A ground-state bootstrap for a spin-½ chain with XX, XZ and YY terms

Each site n ∈ ℤ has a spin ½, with Pauli matrices Xₙ, Yₙ, Zₙ, and

H = Σₙ [−XₙXₙ₊₁ + XₙZₙ₊₁ + 2 YₙYₙ₊₁].

Without a trial state, bound ⟨XₙZₙ₊₁⟩ and the energy per site, e, in every translation-invariant ground state.

Bounds are rounded outwards (lower ones down, upper ones up). Widths and percentages come from the printed bounds.

A ground state is stationary and no local operator A can lower its energy, so ⟨[H, A]⟩ = 0 and ⟨A†[H, A]⟩ ≥ 0. Here

[H, Xₙ] = 2i(Xₙ₋₁Yₙ − 2Yₙ₋₁Zₙ − 2ZₙYₙ₊₁),
[H, Yₙ] = 2i(−Xₙ₋₁Xₙ − Xₙ₋₁Zₙ − ZₙXₙ₊₁ + ZₙZₙ₊₁),
[H, Zₙ] = 2i(Xₙ₋₁Yₙ + 2Yₙ₋₁Xₙ + 2XₙYₙ₊₁ + YₙXₙ₊₁ − YₙZₙ₊₁).

A semidefinite program over locally translation-invariant density matrices on three spins gives only ⟨XₙZₙ₊₁⟩ ≤ 0.708. Each line adds one equation, or the real part of one inequality, rescaled and with its strings translated to the origin. It was picked for its gain and brevity, from up to 12 violated ones tried at that step. Its value at the previous optimum and the program's new bound follow. Any last steps that gained almost nothing are left out.
- A = 2X₂ − iX₁Y₂ + 2iY₁Z₂: ⟨10X₁X₂ − 27X₁Z₂ − 40Y₁Y₂ − 16Z₁X₂ − 4X₁X₃ − 16Y₁Y₃ + 4Z₁X₃ − 4Z₁Z₃⟩ ≥ 20 (was −23.44), and now ⟨XₙZₙ₊₁⟩ ≤ 0.488.
- A = 2Y₂ + iX₁X₂ − 2iY₁Y₂: ⟨6X₁X₂ − 11X₁Z₂ − 2Y₁Y₂ + 2Z₁X₂ − 2Z₁Z₂ − 2X₁Z₃⟩ ≥ 2 (was −3.90), and now ⟨XₙZₙ₊₁⟩ ≤ 0.187.
- A = Y₁: ⟨X₁X₂ + X₁Z₂ + Z₁X₂ − Z₁Z₂⟩ = 0 (was 0.35), and now ⟨XₙZₙ₊₁⟩ ≤ 0.138.

Starting afresh from e ≤ 2.432:
- A = Z₂ − iY₁X₂: ⟨2X₁X₂ − X₁Z₂ − 4Y₁Y₂ − Z₁Z₂ − 2Y₁Y₃⟩ ≥ 2 (was −6.20), and now e ≤ 0.169.
- A = 2Y₁ − iX₁Z₂ + 2iZ₁X₂: ⟨9X₁X₂ − 5X₁Z₂ − 8Y₁Y₂ + 2Z₁Z₂ − 4X₁X₃ + 2X₁Z₃ + 8Y₁Y₃⟩ ≥ 4 (was −12.07), and now e ≤ −0.639.
- A = 2Y₂ + 2iX₁X₂ + iZ₁Z₂: ⟨5X₁X₂ − 9X₁Z₂ − 8Y₁Y₂ + 2Z₁X₂ + 8Y₁Y₃ − 2Z₁X₃ + 2Z₁Z₃⟩ ≥ 4 (was −2.10), and now e ≤ −0.844.
The short conditions tried left ⟨XₙZₙ₊₁⟩ ≥ −0.708 almost or wholly unchanged.

The state may be averaged over complex conjugation and over the Pauli strings that commute with H, which settles many equations. With the remaining ones that fit the window (for single strings A within it), and the inequalities of all A on k adjacent spins, the bounds are as follows. Widths are those of e, relative to the estimate |e| ≈ 2.24956 from the trial state below.

spins | k | equations | ⟨XₙZₙ₊₁⟩ | e | width / |e| | time
3 | 2 | 1 | −0.706 to 0.043 | −2.415 to −1.260 | 51% | 0.07 s
4 | 3 | 14 | −0.547 to −0.019 | −2.415 to −1.665 | 33% | 0.3 s
5 | 3 | 40 | −0.528 to −0.114 | −2.296 to −1.715 | 26% | 0.6 s
6 | 3 | 200 | −0.466 to −0.143 | −2.2927 to −1.811 | 21% | 8 s

A matrix-product state of bond dimension 32 has ⟨XₙZₙ₊₁⟩ = −0.2405 and proves e ≤ −2.24956. On six spins:

conditions | ⟨XₙZₙ₊₁⟩
equations only | −0.535 to 0.476
equations, k = 1 | −0.535 to 0.285
equations, k = 2 | −0.507 to −0.031
equations, k = 3 | −0.466 to −0.143
e ≤ −2.24956 only | −0.444 to −0.126
equations, k = 3, e ≤ −2.24956 | −0.350 to −0.168

On six spins positivity alone gives e ≥ −2.2972, and commutators raise that to −2.2927, closing about 9% of its gap to −2.24956. Without a trial state, the best bounds are −0.466 ≤ ⟨XₙZₙ₊₁⟩ ≤ −0.143 and −2.2927 ≤ e ≤ −1.811. They come from the first table's row for six spins. The programs' certificates are not printed.